Lower bounds from smaller clusters, for charges (+3, +3, −2, −2) of masses (10, 5, 1, 1) in a plane

Four point charges move in a continuous plane, with H = Σ pᵢ²/2mᵢ + Σᵢ<ⱼ qᵢqⱼ/rᵢⱼ and ħ = 1. Particles 1 to 4 have charges +3, +3, −2, −2 and masses 10, 5, 1, 1. E is the bottom of the spectrum, at zero total momentum, with identical particles symmetric in space. Labels such as 13 name groups of particles. Bound E by splitting H.

Bounds are rounded outwards (lower ones down, upper ones up). Gaps, and percentages of them, come from the printed numbers.

If H is split into pieces, E is at least the sum of their ground energies. An attraction −g/r with kinetic energy νk²/2, where the momentum k is conjugate to the separation, has the ground energy −2g²/ν. An isolated pair has ν = 1/mᵢ + 1/mⱼ:
attracting pairs | g | ν | energy alone
13, 14 | 6 | 1.1 | −65.45
23, 24 | 6 | 1.2 | −60

Drop the repulsions (12, 34) and divide each particle's kinetic energy equally among its attractions. Rounded down, the pairs get ν₁₃ = ν₁₄ = 0.55; ν₂₃ = ν₂₄ = 0.6, so E ≥ −2[2 × 36/0.55 + 2 × 36/0.6] ≥ −501.82. Tuning the shares was found to gain under 1%.

At zero total momentum p₁ can be eliminated, and any combination Σcₙpₙ with cⱼ − cᵢ = 1 (and c₁ = 0) is conjugate to the separation of i and j. A semidefinite program picks
k₁₃ = 0.28p₂ + p₃ + 0.15p₄, ν₁₃ = 0.734
k₁₄ = 0.28p₂ + 0.15p₃ + p₄, ν₁₄ = 0.734
k₂₃ = −0.34p₂ + 0.66p₃ − 0.12p₄, ν₂₃ = 0.766
k₂₄ = −0.34p₂ − 0.12p₃ + 0.66p₄, ν₂₄ = 0.766
To three decimals, Σνk² is 0.292p₂² + 1.095p₃² + 1.095p₄² + 0.191p₂·p₃ + 0.191p₂·p₄ + 0.198p₃·p₄, and twice the kinetic energy is 0.3p₂² + 1.1p₃² + 1.1p₄² + 0.2p₂·p₃ + 0.2p₂·p₄ + 0.2p₃·p₄. Unrounded, the latter minus the former is positive semidefinite. So E ≥ −2[2 × 36/0.734 + 2 × 36/0.766] ≥ −384.18.

A triple can also keep part of a repulsion. Each takes a positive part of the kinetic form, which fixes its three ν (rounded here, with their shares of the isolated values; the rest of each is spent in triples that lack that pair). Its energy is at least inf (hφ)/φ for its Hamiltonian h and any φ > 0 (Barta). Here log φ is a polynomial of 255 terms in compactified distances, and Bernstein expansions verify the infimum. With optimized shares:
134: potential −1.68/r₁₃ − 1.68/r₁₄ + 2.16/r₃₄, with ν₁₃ = 0.2370 (22%), ν₁₄ = 0.2370 (22%), ν₃₄ = 0.1122 (5.6%). Its pair 13 alone would have −23.82, and the triple is above −24.172.
234: potential −1.38/r₂₃ − 1.38/r₂₄ + 1.84/r₃₄, with ν₂₃ = 0.2149 (18%), ν₂₄ = 0.2149 (18%), ν₃₄ = 0.0551 (2.8%). Its pair 23 alone would have −17.72, and the triple is above −17.966.
123 (and likewise 124): potential −4.32/r₁₃ − 4.62/r₂₃ + 4.5/r₁₂, with ν₁₃ = 0.8215 (75%), ν₂₃ = 0.9169 (76%), ν₁₂ = 0.0517 (17%). Its pair 23 alone would have −46.56, and the triple is above −59.309.
So E ≥ −24.172 − 17.966 − 2 × 59.309 ≥ −160.76.

From above, 200 correlated Gaussians give E ≤ −136.22, in ball arithmetic. Relative to that energy:
pieces | E ≥ | gap | seconds
pairs, equal shares | −501.82 | 268% | –
pairs, mixed momenta | −384.18 | 182% | 0.02
triples | −160.76 | 18% | 150
Thus −160.76 ≤ E ≤ −136.22, from the row for triples. Triples close 90% of the gap that pairs leave.

The rest is uncertified. The triples' own trial energies add up to −158.95, so up to about 7.4% of their gap comes from bounding them, and the rest from the splitting. With the repulsions dropped, the best triples would give about −358. In the Gaussian state the repulsion is 71.6 (12) and 38.8 (34), or 45% of the pairs' gap of 247.96. Each triple's mean in that state exceeds its bound. The last column is the loss, relative to |E|, of the best splitting without that triple and its copies.
triple | mean | excess, over all copies | loss without it
134 | −15.305 | 8.867 | 5.5%
234 | −9.518 | 8.448 | 4.0%
123 (×2) | −55.701 | 7.216 | 107%

The relaxations' optimal ⟨1/r⟩, beside the Gaussian state's:
pairs | coupling | pairs' optimum | triples' optimum | Gaussians
12 | +9 | dropped | 8.2 | 7.95
13, 14 | −6 | 32.7 | 18 | 16.7
23, 24 | −6 | 31.3 | 17 | 15.2
34 | +4 | dropped | 5.7 | 9.69